Six protons and seven neutrons in the 0g9/2 shell with pairing and a quadrupole force: bounds on the lowest I = 9/2, T = 1/2 level

Six protons and seven neutrons occupy one j = 9/2 orbit, a finite basis of 20 states, as in the simplest model of ⁹³Pd on a ⁸⁰Zr core. In MeV,
H = −2 n₀ − 0.88 n₁ − 0.65 n₂ − 0.35 n₃ − 0.02 n₄ + 0.29 n₅ + 0.48 n₆ + 0.48 n₇ + 0.18 n₈ − 0.55 n₉,
where n_J counts the pairs of angular momentum J = 0, …, 9 (isospin 1 for even J, 0 for odd). The pair energies are those of a quadrupole–quadrupole attraction, rounded, with a further 1 MeV of attraction for J = 0. Bound E, the lowest of the 65 levels with total spin I = 9/2 and isospin T = 1/2.

Bounds are rounded outwards (lower ones down, upper ones up), and the certificate's collected terms down. Gaps and percentages come from the printed numbers.

⟨H⟩ depends only on the mean n_J ≥ 0, so minimizing it under any conditions that every state obeys bounds E from below. There are 13·12/2 = 78 pairs, so E ≥ 78·(−2) = −156. Written as a sum over pairs, T² fixes Y = n₀ + n₂ + n₄ + n₆ + n₈ at T(T + 1)/2 + 3·13·11/8 = 54. Likewise I² fixes X = 2 n₁ + 6 n₂ + 12 n₃ + 20 n₄ + 30 n₅ + 42 n₆ + 56 n₇ + 72 n₈ + 90 n₉ at I(I + 1) + 13·11·j(j + 1) = 99/4 + 14157/4 = 3564. These sum rules give −78.69, at n₀ = 69/2, n₈ = 39/2 and n₉ = 24.

The square of the rank-k multipole operator (k = 2, …, 9) can't be negative. Recoupled into pairs, it is G_k = 13 + 2 Σ R_k(J) n_J ≥ 0, with R_k(J) = −10(−1)^J{9/2 9/2 J; 9/2 9/2 k} (a 6j symbol). The isovector one (k ≥ 1) is G′_k = 39 + 2 (Σ_(J even) − 3 Σ_(J odd)) R_k(J) n_J ≥ 0. The seven holes form pairs too. In a channel of w = 2J + 1 (singlet) or 3(2J + 1) (triplet) states, reordering the operators counts h_J = n_J + w(1 − 2·13/20) ≥ 0 of them, so n₀ ≥ 9/10, n₁ ≥ 9/10, n₂ ≥ 9/2, n₃ ≥ 21/10, n₄ ≥ 81/10, n₅ ≥ 33/10, n₆ ≥ 117/10, n₇ ≥ 9/2, n₈ ≥ 153/10 and n₉ ≥ 57/10. The SO(5) quasi-spin Casimir gives n₀ = [(13 − v)(13 − v)/4 + t(t + 1) − 3/4]/10 at seniority v and reduced isospin t. State counting allows (v, t) = (1, 1/2), (3, 3/2), (3, 1/2), (5, 3/2), (5, 1/2) and (7, 1/2), with n₀ = 18/5, 14/5, 5/2, 19/10, 8/5 and 9/10, so n₀ ≤ 18/5.

Of these 28 inequalities the minimum violates 17. Each step imposes the violated one that raises the bound most. Only the closest runners-up are named, and bounds come from the unrounded minima.
1. Imposing n₀ ≤ 18/5 gives E ≥ −39.31, at n₀ = 18/5, n₂ ≈ 33.71, n₈ = 918/55 and n₉ = 24. In its place, G′₉ (which was −30) would give −44.12, G₃ (which was −61) would give −45.50 and G₉ (which was −56) would give −46.65.
2. Imposing n₆ ≥ 117/10 gives E ≥ −31.39, at n₀ = 18/5, n₂ ≈ 28.39, n₆ = 117/10, n₈ = 567/55 and n₉ = 24. In its place, G₉ (which was −31) would give −31.53, G′₁ (which was −130) would give −32.21 and G′₃ (which was −50) would give −32.72.
3. G′₁ = 39 − (198 n₀ − 570 n₁ + 174 n₂ − 450 n₃ + 118 n₄ − 234 n₅ + 30 n₆ + 78 n₇ − 90 n₈ + 486 n₉)/99 is −130 there. Imposing G′₁ ≥ 0 gives E ≥ −24.28, at n₀ = 18/5, n₁ ≈ 9.15, n₂ ≈ 16.19, n₆ = 117/10, n₈ ≈ 22.51 and n₉ ≈ 14.85. In its place, n₇ ≥ 9/2 would give −24.83.
4. G₃ = 13 − (6006 n₀ + 4550 n₁ + 2093 n₂ − 555 n₃ − 2429 n₄ − 2709 n₅ − 1120 n₆ + 1568 n₇ + 2940 n₈ − 1764 n₉)/3003 is −28.3 there. Imposing G₃ ≥ 0 gives E ≥ −16.08, at n₀ = 18/5, n₁ ≈ 9.15, n₂ ≈ 1.96, n₄ ≈ 18.07, n₆ = 117/10, n₈ ≈ 18.67 and n₉ ≈ 14.85. In its place, G′₂ (which was −49) would give −16.12.
5. Imposing n₇ ≥ 9/2 gives E ≥ −10.48, at n₀ = 18/5, n₁ ≈ 7.41, n₂ ≈ 1.29, n₄ ≈ 18.92, n₆ = 117/10, n₇ = 9/2, n₈ ≈ 18.49 and n₉ ≈ 12.09. In its place, G′₂ (which was −66) would give −12.39.
6. Imposing n₅ ≥ 33/10 gives E ≥ −8.64, at n₀ = 18/5, n₁ ≈ 5.16, n₂ ≈ 4.19, n₄ ≈ 15.24, n₅ = 33/10, n₆ = 117/10, n₇ = 9/2, n₈ ≈ 19.27 and n₉ ≈ 11.04. In its place, G₇ (which was −7.3) would give −9.11.
7. G′₂ = 39 + (66 n₀ − 174 n₁ + 43 n₂ − 69 n₃ + n₄ + 57 n₅ − 32 n₆ + 96 n₇ − 12 n₈ − 108 n₉)/33 is −10.8 there. Imposing G′₂ ≥ 0 gives E ≥ −8.45, at n₀ = 18/5, n₁ ≈ 2.65, n₂ ≈ 6.27, n₃ ≈ 2.83, n₄ ≈ 12.60, n₅ = 33/10, n₆ = 117/10, n₇ = 9/2, n₈ ≈ 19.83 and n₉ ≈ 10.72. In its place, G₅ (which was −5.0) would give −8.46.
Now all 28 hold. For a certificate, subtract the conditions with rounded multipliers, collect terms, and give all 78 pairs the lowest coefficient:
H ≥ H − 0.88508 (18/5 − n₀) − 0.33412 h₆ − 0.11235 G′₁ − 0.30055 G₃ − 1.1211 h₇ − 0.42457 h₅ − 0.018071 G′₂ − 0.67051 (Y − 54) − 0.009777 (X − 3564)
≥ 69.2281 − 0.9958 n₀ − 0.9958 n₁ − 0.9958 n₂ − 0.9958 n₃ − 0.9958 n₄ − 0.9958 n₅ − 0.9958 n₆ − 0.9958 n₇ − 0.9958 n₈ − 0.9958 n₉
≥ 69.2281 − 78·0.9958 ≥ −8.45.
Leaving out one group at a time, the linear program falls to −11.33 without the hole pairs, to −10.47 without the odd-rank G_k, to −9.56 without the G′_k and to −8.67 without seniority, and can spare the even-rank G_k.

Trial states in this sector bound E from above. The one of seniority 1, with n_J ≈ 3.60, 1.31, 5.73, 3.05, 10.31, 4.80, 14.89, 6.55, 19.47, 8.29, gives E ≤ −2.72. One of greatest G₂, with n_J ≈ 1.98, 1.81, 8.01, 3.36, 11.43, 4.03, 12.75, 5.09, 19.83, 9.72, gives E ≤ −4.21. The best I = 9/2, T = 1/2 vector in 1,221 determinants (0.1 s), with n_J ≈ 2.71, 1.72, 7.05, 3.30, 11.43, 4.15, 13.04, 5.31, 19.76, 9.53, gives E ≤ −4.58. The best vector's excess of 3.87 MeV over −8.45 comes from the certificate's terms (multiplier times value in the unrounded state), led by 1.1211·0.805 for h₇ (23%), 0.88508·0.887 for (18/5 − n₀) (20%), 0.30055·1.99 for G₃ (15%), 0.11235·5.29 for G′₁ (15%) and 0.33412·1.34 for h₆ (12%).

For O of the form a†a†a† (T1) or a†a†a (T2), the three-body terms of O†O + OO† ≥ 0 cancel, which leaves 49 matrix conditions on the n_J, of size ≤ 10. Step 7 violates 17, above all T2 at rank 5/2 and isospin 1/2. That one implies −42 n₀ − 86 n₁ + 64 n₂ + n₃ + 6 n₄ + 44 n₅ − 12 n₆ + 93 n₇ − 17 n₈ − 33 n₉ ≥ 0, where step 7 has −167, and this cut alone gives −8.28. With all 49, a minimum (uncertified) has n_J ≈ 3.14, 1.74, 6.85, 3.44, 11.77, 3.86, 12.25, 5.08, 19.98, 9.88.
conditions | E ≥ | gap | time
sum rules | −78.69 | 1062% | <1 ms
linear program | −8.45 | 55% | 6 ms
+ T1 | −8.45 | 55% | 50 ms
+ T2 | −6.11 | 22% | 0.1 s
Gaps to the upper bound are shares of the 6.98 MeV of binding below 2.40, the mean energy of all T = 1/2 states. So −6.11 ≤ E ≤ −4.58 MeV, with the lower bound from the T2 row, whose own certificate isn't printed.

Nearby spins have these numbers of levels, two lower bounds and upper bound.
I | levels | linear program | + T1, T2 | E ≤
1/2 | 15 | −7.71 | −5.99 | −1.84
3/2 | 32 | −7.94 | −6.25 | −2.65
5/2 | 45 | −7.90 | −6.18 | −2.89
7/2 | 55 | −7.83 | −6.08 | −4.74
9/2 | 65 | −8.45 | −6.11 | −4.58
11/2 | 69 | −7.63 | −5.78 | −3.84
13/2 | 71 | −7.50 | −5.59 | −3.56
15/2 | 71 | −7.36 | −5.36 | −2.83
The lowest T = 1/2 level lies at or below −4.74. Run on all 23 possible spins, listed or not, the linear program leaves I ≤ 29/2 for it, the least bound among the rest being −4.68 at I = 31/2. Adding T1 and T2 leaves I ≤ 17/2, the least bound among the rest being −4.68 at I = 31/2, where only the linear program was run.